Enclosing the natural occupation numbers of 4-hydroxybenzylideneimidazolinone

4-Hydroxybenzylideneimidazolinone, C₁₀H₈N₂O₂, has the SMILES O=C1NC=N/C1=C\c1ccc(O)cc1, whose order numbers its heavy atoms. It is held planar, with these (y, z) in Å: O1 (−1.90, −3.68), C2 (−0.74, −3.31), N3 (0.40, −4.13), C4 (1.52, −3.31), N5 (1.27, −2.04), C6 (−0.14, −1.94), C7 (−0.90, −0.82), C8 (−0.52, 0.58), C9 (0.82, 1.02), C10 (1.12, 2.37), C11 (0.10, 3.33), O12 (0.34, 4.67), C13 (−1.24, 2.91), C14 (−1.54, 1.56), H on O12 (1.30, 4.82). The other hydrogens lie on the outer bisectors, with N–H = 1.01 Å and C–H = 1.09 Å. Ĥ is the Coulomb Hamiltonian of 8 of its 16 valence π electrons (90 electrons in all are frozen) in 8 orbitals: π₅² π₆² π₇² π₈² of Hartree–Fock (RHF) in 6-31G, and the lowest 4 of the 6 virtual π combinations closest to the STO-3G space. Its rounded integrals define a finite-basis problem, not the continuum one. Energies are in mEh, with totals counted from E(RHF) = −641.683 Eh. The Fock levels are π₅ −445 (33% on N3), π₆ −369 (16% each on C10 and N5), π₇ −354 (31% on C13), π₈ −289 (19% on C6), π₉ 107 (27% on C7), π₁₀ 224 (29% on C14), π₁₁ 239 (22% on C11) and π₁₂ 270 (28% on C4). Percentages are uncertified weights of orbitals on atoms and, below, of vectors in excitations i → a of the RHF determinant (only the largest are listed).

ψ is the lowest of 1764 ¹A′ states (in Cs), and n₁ ≥ … ≥ n₈ are the eigenvalues of its spin-summed one-electron density matrix. Given sharp floors L under its energy and β under the next level, bound them from the energies E and occupations of trial states φ: the normalized Møller–Plesset wavefunctions through a given order. Bounds are rounded outwards. Widths are taken from the printed bounds; other table entries, intermediate steps and diagnostics use unrounded values.

As an exception, sums of occupations come from their rounded bounds. The margin (±) from Weyl's inequality is rounded up.

The second ¹A′ level (91% π₈ → π₉), rounded down, is β = 203. A verified Cholesky factorization of Ĥ − β plus a rank-one term proves that only ψ lies below it (this step needs the whole matrix, and is not timed below). A converged Temple bound gives L ≈ −48.3603. By Eckart, the angle between φ and ψ has sin²θ ≤ (E − L)/(β − L). Half of any orbital's occupation is a probability, sin²α, and no measurement separates two states by more than their angle, so α moves by at most θ. By min–max this holds for each n_k.

Order 2 lies 1.6181 above L, so θ ≤ arcsin √(1.6181/251.360) ≈ 0.08032. Its n₅ = 0.0351 has α = 0.1328, so ψ's lies between 2 sin²(0.1328 − θ) and 2 sin²(0.1328 + θ), in [0.005, 0.090]. Its n₄ = 1.9661 has α = 1.4403, so ψ's lies between 2 sin²(1.4403 − θ) and 2 sin²(1.4403 + θ), in [1.912, 1.995]. Weyl's inequality with the trace distance gives only n₅ = 0.0351 ± 0.161, which does not even prove it positive. The last column divides by the uncertified true n₅ = 0.0508.
φ | dimension | ms to find φ | E − L | θ ≤ | true θ (uncertified) | n₄ of φ | of ψ | n₅ of φ | of ψ | width/n₅
RHF | 1 | <0.1 | 48.4 | 0.455 | 0.26 | 2 | [1.615, 2] | 0 | [0, 0.385] | 7.6
order 1 | 153 | 3 | 7.08 | 0.169 | 0.11 | 1.9800 | [1.859, 2] | 0.0208 | [0, 0.143] | 2.8
order 2 | 1195 | 6 | 1.62 | 0.0804 | 0.055 | 1.9661 | [1.912, 1.995] | 0.0351 | [0.005, 0.090] | 1.7
order 3 | 1747 | 9 | 0.408 | 0.0404 | 0.028 | 1.9588 | [1.932, 1.979] | 0.0425 | [0.022, 0.069] | 0.93
order 4 | 1764 | 15 | 0.107 | 0.0207 | 0.014 | 1.9548 | [1.941, 1.967] | 0.0465 | [0.034, 0.060] | 0.51
order 6 | 1764 | 20 | 0.00786 | 0.00560 | 0.0039 | 1.9516 | [1.9480, 1.9550] | 0.0497 | [0.0462, 0.0533] | 0.14
order 8 | 1764 | 28 | 0.000613 | 0.00157 | 0.0011 | 1.9507 | [1.9497, 1.9517] | 0.0505 | [0.0495, 0.0515] | 0.039

With order 8's θ ≤ 0.00157:
occupation | φ's natural orbital | in φ | α | in ψ
n₁ | 99% π₅ | 1.9890 | 1.4965 | [1.98851, 1.98944]
n₂ | 95% π₆ | 1.9697 | 1.4474 | [1.9689, 1.9705]
n₃ | 94% π₇ | 1.9537 | 1.4181 | [1.9527, 1.9547]
n₄ | 98% π₈ | 1.9507 | 1.4132 | [1.9497, 1.9517]
n₅ | 80% π₉ | 0.0505 | 0.1596 | [0.0495, 0.0515]
n₆ | 98% π₁₀ | 0.0465 | 0.1530 | [0.0455, 0.0475]
n₇ | 80% π₁₁ | 0.0255 | 0.1132 | [0.0248, 0.0263]
n₈ | 95% π₁₂ | 0.0144 | 0.0849 | [0.0138, 0.0150]

The weak occupations, from n₅ on, add up to [0.1336, 0.1403], while 8 less the others gives [0.1336, 0.1402]. Between 0.02 and 1.98, a common rule for choosing active orbitals, lie n₂ to n₇, and provably no others. Lowering L by 0.1 would widen n₅ to [0.038, 0.064], by 1 to [0.018, 0.098] and by 10 to [0, 0.244].